Error bounds on the kinetic energy of cyanogen

Cyanogen, NCCN, is linear, in the order N–C–C–N along z. It has N–C = 1.16 Å and C–C = 1.39 Å. Ĥ is the Coulomb Hamiltonian of 12 electrons (14 more are frozen) in 10 orbitals: 4σu² 5σg² 1πu⁴ 1πg⁴ of Hartree–Fock (RHF) in cc-pVDZ, and the span of their 4 most occupied MP2 natural virtuals. Its rounded integrals define a finite-basis problem, not the continuum one. Energies are in mEh, with totals counted from E(RHF) = −184.603 Eh. The Fock levels are 4σu −638 (94% on N), 5σg −621 (92% on N), 1πu −595 (61% on C), 1πg −494 (64% on N), 2πu 151 (61% on N) and 2πg 422 (62% on C). Percentages are uncertified weights of orbitals on sets of like atoms and, below, of vectors in excitations i → a of the RHF determinant (only the largest are listed).

ψ is the lowest of 1860 ¹Ag states (in D₂h), and A is the kinetic energy, ½Σp² over the 12 active electrons (in Eh). Operators are projected on these states. Enclose ⟨A⟩ in ψ from the means E, a and standard deviations σ, Δ of Ĥ, A in trial states φ: the normalized Møller–Plesset wavefunctions through a given order. A sharp floor under the second level may be used. Bounds are rounded outwards. Widths are taken from the printed bounds; other table entries, intermediate steps and diagnostics use unrounded values.

As an exception, ratios quoted in the text come from the printed numbers. Bounds on sin θ are rounded up, and the worst-case cos θ down.

The one-electron matrix of A has the rounded eigenvalues 1.14 (×2), 1.37 (×2), 2.01, 2.07, 2.53 (×2), 2.88 (×2). Filling the unrounded ones from either end with 6 pairs gives A₋ = 18.1 ≤ A ≤ A₊ = 29.8. Shell by shell, RHF gives 2×2.069 (4σu) + 2×2.007 (5σg) + 4×1.257 (1πu) + 4×1.470 (1πg) ≈ 19.06. The determinant's Δ² = 4×0.392² (1πu → 2πu) + 4×0.379² (1πg → 2πg) ≈ 1.09², and its σ² = 482² is 41% 1πu 1πg → 2πu 2πg, 18% 1πg² → 2πu² and 15% 1πu² → 2πu². The second ¹Ag level (76% 1πu → 2πu), rounded down, is β = 233. A verified Cholesky factorization of Ĥ − β plus a rank-one term proves that only ψ lies below it (this step needs the whole matrix, and is not timed below).

Write ψ = φ cos θ + χ sin θ, with χ ⊥ φ. Any admixture of levels above β adds to the spread of φ's energy, so (Temple, Eckart) tan θ ≤ σ/(β − E), which for order 1 is 188.2/(233 + 151.2): at worst, sin θ = 0.4400 and cos θ = 0.8979. If B ⪰ 0 has mean b in φ, Cauchy–Schwarz gives ⟨B⟩ ≥ ⟨ψ|B|φ⟩²/b ≥ (b cos θ − Δ sin θ)²/b for a positive bracket (Weinhold). Here a = 19.25 and Δ = 1.058. For B = A − 18.1 the bracket is 1.15×0.8979 − 1.058×0.4400 = 0.57, so ⟨A⟩ ≥ 18.1 + 0.57²/1.15 ≈ 18.3. For B = 29.8 − A the bracket is 10.55×0.8979 − 1.058×0.4400 = 9.01, so ⟨A⟩ ≤ 29.8 − 9.01²/10.55 ≈ 22.2.

The same steps for each trial state, with the milliseconds taken to find it, give:
φ | dimension | ms | E | σ | a | Δ | sin θ ≤ | lower | upper
RHF | 1 | <0.1 | 0.0 | 482 | 19.06 | 1.09 | 0.901 | A₋ | 28.6
order 1 | 57 | 3 | −151.2 | 188 | 19.25 | 1.06 | 0.440 | 18.3 | 22.2
order 2 | 747 | 5 | −167.2 | 77.1 | 19.33 | 1.09 | 0.190 | 18.9 | 20.2
order 3 | 1731 | 8 | −170.2 | 35.4 | 19.34 | 1.11 | 0.0874 | 19.14 | 19.62
order 4 | 1860 | 10 | −170.9 | 17.9 | 19.35 | 1.12 | 0.0443 | 19.25 | 19.48
order 6 | 1860 | 14 | −171.1 | 7.43 | 19.363 | 1.13 | 0.0184 | 19.320 | 19.408
order 8 | 1860 | 19 | −171.1 | 5.06 | 19.365 | 1.14 | 0.0126 | 19.336 | 19.396

The RHF value, 19.0585, is first excluded by order 3, and order 8 proves that correlation in this space raises ⟨A⟩ by 0.277 to 0.338 Eh. The width at order 8 is 19% of 0.308, the distance from RHF's 19.058 to the uncertified true 19.366.

Diagonalization (uncertified) gives E₀ = −171.08 and ⟨A⟩ = 19.3662, and locates the slack. For some of the trial states, the table compares the bound on sin θ that an exact E₀ would allow with the true value, and then shows what the error χ is made of and how much it changes ⟨A⟩:
φ | E − E₀ | Eckart's √((E − E₀)/(β − E₀)) | true sin θ | χ | cosine of χ and (A − a)φ | linear term, sin 2θ ⟨χ, Aφ⟩ | ⟨A⟩ − a
order 1 | 20 | 0.23 | 0.13 | 49% doubles | 0.25 | 0.067 | 0.12
order 2 | 3.9 | 0.099 | 0.060 | 52% doubles | 0.22 | 0.028 | 0.040
order 3 | 0.89 | 0.047 | 0.031 | 58% doubles | 0.29 | 0.020 | 0.023
order 4 | 0.23 | 0.025 | 0.017 | 61% doubles | 0.35 | 0.013 | 0.014
order 6 | 0.025 | 0.0079 | 0.0051 | 58% doubles | 0.29 | 0.0033 | 0.0034

At order 2, the bound on sin θ is 3.2 times the truth: it allows for an error only 404 above E₀, while the root-mean-square excitation is 1280. For order 2, (A − a)φ is 46% singles and χ mainly doubles, and taking the two as parallel overstates the linear term 4.5-fold.

With order 8's sin θ ≤ 0.0126, other observables are bounded too:
observable | range | RHF | a | Δ | lower | upper
electric field gradient at N, Σq(3z² − r²)/r⁵ over all other charges q, about that nucleus, averaged over the 2 such atoms (in a.u.) | [−3.21, 5.96] | −1.015 | −0.917 | 0.837 | −0.939 | −0.895
occupation of 2πu, the number of electrons in that shell | [0, 4] | 0 | 0.174 | 0.532 | 0.160 | 0.188

Varying N–C, with new orbitals, order 8 gives:
N–C | β − E | σ | sin θ ≤ | range | a | Δ | lower | upper
1.00 Å | 550 | 0.915 | 0.00167 | [19, 31.8] | 20.1473 | 1.15 | 20.1434 | 20.1512
1.16 Å | 404 | 5.06 | 0.0126 | [18.1, 29.8] | 19.365 | 1.14 | 19.336 | 19.396
1.30 Å | 302 | 23.8 | 0.0785 | [17.5, 28.4] | 18.94 | 1.17 | 18.74 | 19.18
1.40 Å | 220 | 73.9 | 0.319 | [17.1, 27.6] | 18.7 | 1.20 | 17.9 | 20.4

So ⟨A⟩ falls at each step up to 1.30 Å.